Lowest energy at 3/2 flux quanta per cell in a square lattice with plane group p4

A spinless charge in the infinite plane has H = (−i∇ − A)² + V, with

V = −0.2 C₁ + 0.1 C₂
C₁ = cos x + cos y
C₂ = cos(2x + y) + cos(x − 2y)

Lengths are in units of a/2π and energies of (2πħ/a)²/2m, for a square of side a. Reciprocal vectors G = (h, j) have integer entries, and |G|² = h² + j². The field B = curl A is uniform, and B times the cell's area is 2π × 3/2. Bound the bottom E₀ of the spectrum.

Bounds are rounded outwards (lower ones down, upper ones up) unless marked ≈, and the factors exp(−X/2) and √(1 − exp(−X)) below are rounded up. Percentages come from the printed numbers.

The cell's area is 4π², so B ≈ 0.2387324, and without V the Landau levels are (2n + 1)B. Term by term V ≥ −(0.2×2 + 0.1×2) = −0.6, and subdividing the cell proves V ≥ v = −0.352. Hence E₀ ≥ B + v ≥ −0.114. By the diamagnetic inequality, E₀ is also at least its value with no field, which plane waves put above −0.041. To mix the two, let K = (−i∇ − A)² ≥ B and write H = 0.7K + (0.3K + V). The bracket is at least the bottom of −0.3∇² + V, which plane waves put above −0.112. So E₀ ≥ 0.7B − 0.112 ≥ 0.055, better than either.

Let P project on the lowest Landau level. It turns a wave exp(iG·r) into exp(−X/2) times a unitary, with X = |G|²/2B. These are the waves of V and V²:

wave | G² | sum of coefficients' sizes ≤ | X | exp(−X/2) ≤
C₁ | 1 | 2 | 2.094 | 0.351
C₂ | 5 | 2 | 10.5 | 0.006
C₃ = cos x cos y | 2 | 1 | 4.19 | 0.124
C₅ = cos 2x cos 2y | 8 | 1 | 16.8 | 0.001
C₆ = cos(3x + y) + cos(x − 3y) | 10 | 2 | 20.9 | 0.001
C₇ = cos(3x − y) + cos(x + 3y) | 10 | 2 | 20.9 | 0.001
C₈ = cos(4x + 2y) + cos(2x − 4y) | 20 | 2 | 41.9 | 0.001

So ‖PVP‖ ≤ 0.4×0.351 + 0.2×0.006 = 0.1416. Each wave leaks out of the level with amplitude √(1 − exp(−X)), so the squared coupling to higher levels is at most (0.4×0.937 + 0.2×1)² ≤ 0.3304. It's also at most ‖PV²P‖, and
V² = 0.05 + 0.04 C₃ − 0.04 C₅ − 0.02 C₆ + 0.01 C₇ + 0.005 C₈
makes that at most 0.05 + 0.04×0.124 + 0.04×0.001 + 0.04×0.001 + 0.02×0.001 + 0.01×0.001 ≤ 0.0551. The two blocks of H are at least B − 0.1416 ≥ 0.0971 and 3B + v ≥ 0.3641. The 2×2 matrix with that diagonal and squared coupling 0.0551 gives E₀ ≥ −0.040, which is no improvement. From above, the level's Gaussian state damps each wave by exp(−X). Centred at (0, 0)π, where C₁ ≈ 2.00 and C₂ ≈ 2.00, it gives E₀ ≤ 0.190.

The unitaries for (1, 0) and (0, 1) commute up to exp(±2πi × 2/3), so they reduce to 3×3 clock and shift matrices, times phases exp(iθ₁) and exp(iθ₂). Now let P keep N levels. At each θ, Ritz's method gives an upper bound. Any E < (2N + 1)B + v is a lower one if no eigenvalue falls below it on subtracting [PV²P − (PVP)²]/[(2N + 1)B + v − E] (Schur). The best state's energy is stationary in θ, so a grid of half-spacing δ misses it by at most ½Σ|V(G)|(|h| + |j|)²δ² ≈ 1.10δ², an allowance that the lower bounds include.

N | (2N + 1)B + v | E₀ ≥ | E₀ ≤ | width/(B − E₀) | allowance for θ | time
1 | 0.36 | 0.024 | 0.143 | 98% | 0.00041 | 0.5 s
2 | 0.84 | 0.089 | 0.143 | 45% | 0.00041 | 0.4 s
4 | 1.80 | 0.1134 | 0.1233 | 8.2% | 4.6×10⁻⁵ | 1.0 s
8 | 3.71 | 0.1171 | 0.1191 | 1.7% | 4.6×10⁻⁵ | 1.3 s
20 | 9.44 | 0.117901 | 0.117918 | 0.014% | 5.1×10⁻⁶ | 3.5 s

So 0.117901 ≤ E₀ ≤ 0.117918, and the lattice lowers the energy by between 0.120814 and 0.120832. The lowest level's upper bound alone finds 79% of the proved 0.120814. At other fields:

flux quanta | B | E₀ | B − E₀
0 | 0 | [−0.041, −0.040] | [0.040, 0.041]
1 | 0.1592 | [0.051, 0.053] | [0.106, 0.109]
3/2 | 0.2387324 | [0.117901, 0.117918] | [0.120814, 0.120832]
4 | 0.6366 | [0.435, 0.437] | [0.199, 0.202]